The terms of spin 1 of g¹² with Coulomb repulsion in a trap: a test of Hund's first rule by pair counting

Twelve electrons occupy the 18 states of one l = 4 shell, without spin–orbit coupling. With n_λ the number of pairs of orbital angular momentum λ,
H = 100 n₀ + 37 n₁ + 25 n₂ − 2 n₃ − 5 n₄ − 21 n₅ − 14 n₆ − 21 n₇ + 26 n₈,
scaled and rounded from Coulomb repulsion between nodeless oscillator orbitals, less its monopole part. Bound E, the lowest of the 238 terms of spin 1, and compare it with the term that Hund's rules pick.

Bounds are rounded outwards (lower ones down, upper ones up), and the certificate's collected terms down. Gaps and percentages come from the printed numbers.

Hund's term ⁷M occurs once and contains the determinant with m = 4, …, −4 up and m = 4, 3, 2 down. That has n₀ = 1/3, n₁ = 4, n₂ = 5/3, n₃ = 28/3, n₄ = 3, n₅ = 599/39, n₆ = 13/3, n₇ = 290/13 and n₈ = 17/3, so E(⁷M) = −515. Likewise m = 4, 3, 2, 1, 0, −1, −2 up and m = 4, 3, 2, 1, 0 down is a ³W state with n₀ = 1/3, n₁ = 3, n₂ = 5/3, n₃ = 743/99, n₄ ≈ 3.24, n₅ ≈ 13.38, n₆ = 184/33, n₇ ≈ 22.12 and n₈ = 358/39, so, from the unrounded numbers, E ≤ −430.0.

Minimizing ⟨H⟩ over mean n_λ ≥ 0, under conditions that every state obeys, bounds E from below. Of the 66 pairs, spin 1 makes Y = n₁ + n₃ + n₅ + n₇ = S(S + 1)/2 + 3·12·10/8 = 46 triplets. So E ≥ −1246.0, at n₅ = 46 and n₆ = 20. The squares of the charge and spin multipoles of rank k ≤ 8 can't be negative: G_k = 12 + 2 Σ R_k n_λ ≥ 0 and G′_k = 36 + 2 (Σ_(λ odd) − 3 Σ_(λ even)) R_k n_λ ≥ 0, with the 6j symbol R_k = 9(−1)^λ{4 4 λ; 4 4 k}. The six holes form pairs too. In a channel of w = 2λ + 1 (singlet) or 3(2λ + 1) (triplet) states, reordering the operators counts h_λ = n_λ + w(1 − 2·12/18) ≥ 0 of them, so n₀ ≥ 1/3, n₁ ≥ 3, n₂ ≥ 5/3, n₃ ≥ 7, n₄ ≥ 3, n₅ ≥ 11, n₆ ≥ 13/3, n₇ ≥ 15 and n₈ ≥ 17/3. With v particles unpaired (the seniority), the quasi-spin Casimir gives n₀ = (12 − v)(8 − v)/36. The levels divide into 4 with v = 2, 46 with v = 4 and 188 with v = 6, so n₀ ≤ 5/3.

Each step imposes the violated condition that raises the bound most. Only the closest runners-up are named, and bounds come from the unrounded minima.
1. G₂ = 12 + (1540 n₀ + 1309 n₁ + 883 n₂ + 334 n₃ − 230 n₄ − 665 n₅ − 791 n₆ − 392 n₇ + 784 n₈)/770 is −48.3 there. Imposing G₂ ≥ 0 gives E ≥ −715.6, at n₃ ≈ 18.45, n₄ = 20 and n₇ ≈ 27.55. In its place, n₈ ≥ 17/3 would give −1019.4, n₁ ≥ 3 would give −1072.0 and n₃ ≥ 7 would give −1113.0.
2. G₄ = 12 + (2002 n₀ + 1001 n₁ − 299 n₂ − 949 n₃ − 467 n₄ + 581 n₅ + 721 n₆ − 784 n₇ + 196 n₈)/1001 is −36.4 there. Imposing G₄ ≥ 0 gives E ≥ −542.0, at n₂ ≈ 18.05, n₅ ≈ 20.55, n₆ = 146/75 and n₇ ≈ 25.45. In its place, n₅ ≥ 11 would give −637.0, n₁ ≥ 3 would give −675.1 and G′₃ (which was −40) would give −686.4.
3. Imposing n₀ ≥ 1/3 gives E ≥ −526.8, at n₀ = 1/3, n₂ = 262/15, n₅ ≈ 19.80, n₆ = 11/5 and n₇ ≈ 26.20. In its place, G₆ (which was −26) would give −529.5.
4. G₆ = 12 + (2860 n₀ − 143 n₁ − 1469 n₂ + 442 n₃ + 1030 n₄ − 1205 n₅ + 601 n₆ − 152 n₇ + 16 n₈)/1430 is −23.8 there. Imposing G₆ ≥ 0 gives E ≥ −515.3, at n₀ = 1/3, n₂ ≈ 8.61, n₃ ≈ 18.78, n₅ ≈ 15.45, n₆ ≈ 11.05 and n₇ = 153/13. In its place, n₁ ≥ 3 would give −516.6.
5. Imposing n₁ ≥ 3 gives E ≥ −510.6, at n₀ = 1/3, n₁ = 3, n₂ ≈ 8.61, n₃ ≈ 9.87, n₅ ≈ 10.45, n₆ ≈ 11.05 and n₇ ≈ 22.68. In its place, G₇ (which was −8.1) would give −512.4.
6. Imposing n₈ ≥ 17/3 gives E ≥ −508.5, at n₀ = 1/3, n₁ = 3, n₂ ≈ 5.70, n₃ ≈ 4.04, n₅ ≈ 9.74, n₆ ≈ 8.30, n₇ ≈ 29.22 and n₈ = 17/3. In its place, G′₅ (which was −22) would give −508.6.
7. G₃ = 12 − (770 n₀ + 539 n₁ + 167 n₂ − 191 n₃ − 365 n₄ − 245 n₅ + 119 n₆ + 392 n₇ − 196 n₈)/385 is −16.6 there. Imposing G₃ ≥ 0 gives E ≥ −505.9, at n₀ = 1/3, n₁ = 3, n₂ ≈ 4.41, n₃ ≈ 3.49, n₄ ≈ 7.02, n₅ ≈ 14.83, n₆ ≈ 2.57, n₇ ≈ 24.68 and n₈ = 17/3. In its place, n₃ ≥ 7 would give −506.7.
8. Imposing n₃ ≥ 7 gives E ≥ −504.5, at n₀ = 1/3, n₁ = 3, n₂ ≈ 3.13, n₃ = 7, n₄ ≈ 5.32, n₅ ≈ 12.81, n₆ ≈ 5.55, n₇ ≈ 23.19 and n₈ = 17/3. In its place, n₆ ≥ 13/3 would give −505.0.
Now all 26 hold. For a certificate, subtract the conditions with rounded multipliers, collect terms, and give all 66 pairs the lowest coefficient:
H ≥ H − 20.33 G₂ − 5.078 G₄ − 46.25 h₀ − 4.102 h₁ − 0.9413 h₈ − 0.1712 G₃ − 0.4105 h₃ + 9.778 (Y − 46)
≥ −720.809 + 3.276 n₀ + 3.276 n₁ + 3.277 n₂ + 3.278 n₃ + 3.279 n₄ + 3.279 n₅ + 3.279 n₆ + 3.279 n₇ + 3.277 n₈
≥ −720.809 + 66·3.276 ≥ −504.6. The unrounded certificate, which isn't printed, proves the stronger −504.5.

The best S = 1 vector in 328 determinants, with n_λ ≈ 0.37, 3.29, 1.93, 8.03, 3.91, 13.50, 6.50, 21.19, 7.29, gives E ≤ −458.5. Its excess of 46.1 over −504.6 comes from the certificate's terms (multiplier times value in the unrounded state), led by 20.33·1.16 for G₂ (51%), 5.078·3.37 for G₄ (37%), 46.25·0.0352 for h₀ (4%), 0.9413·1.62 for h₈ (3%) and 4.102·0.289 for h₁ (3%). The linear program (5 ms) leaves a gap of 81% of 56.5, that vector's distance to ⁷M. For O cubic in the fermion operators, O†O + OO† ≥ 0 has no three-body part. These T1 and T2 conditions (0.1 s) raise the bound to −483.5 (gap 44%).
So 31.5 ≤ E − E(⁷M) ≤ 56.5, with the lower bound from the run with T1 and T2, whose own certificate isn't printed. The terms of spin 1 obey Hund's first rule, as is proved from step 5 on.

Lower and upper bounds on the lowest term of each spin, measured from ⁷M:
S | how many | linear program | + T1, T2 | at most
3 | 8 | −36.3 | −20.2 | 0.0
2 | 82 | −9.0 | 9.9 | 34.5
1 | 238 | 10.5 | 31.5 | 56.5
0 | 172 | 20.3 | 48.5 | 66.7
The ground state has S = 3, and a change of spin costs at least 9.9.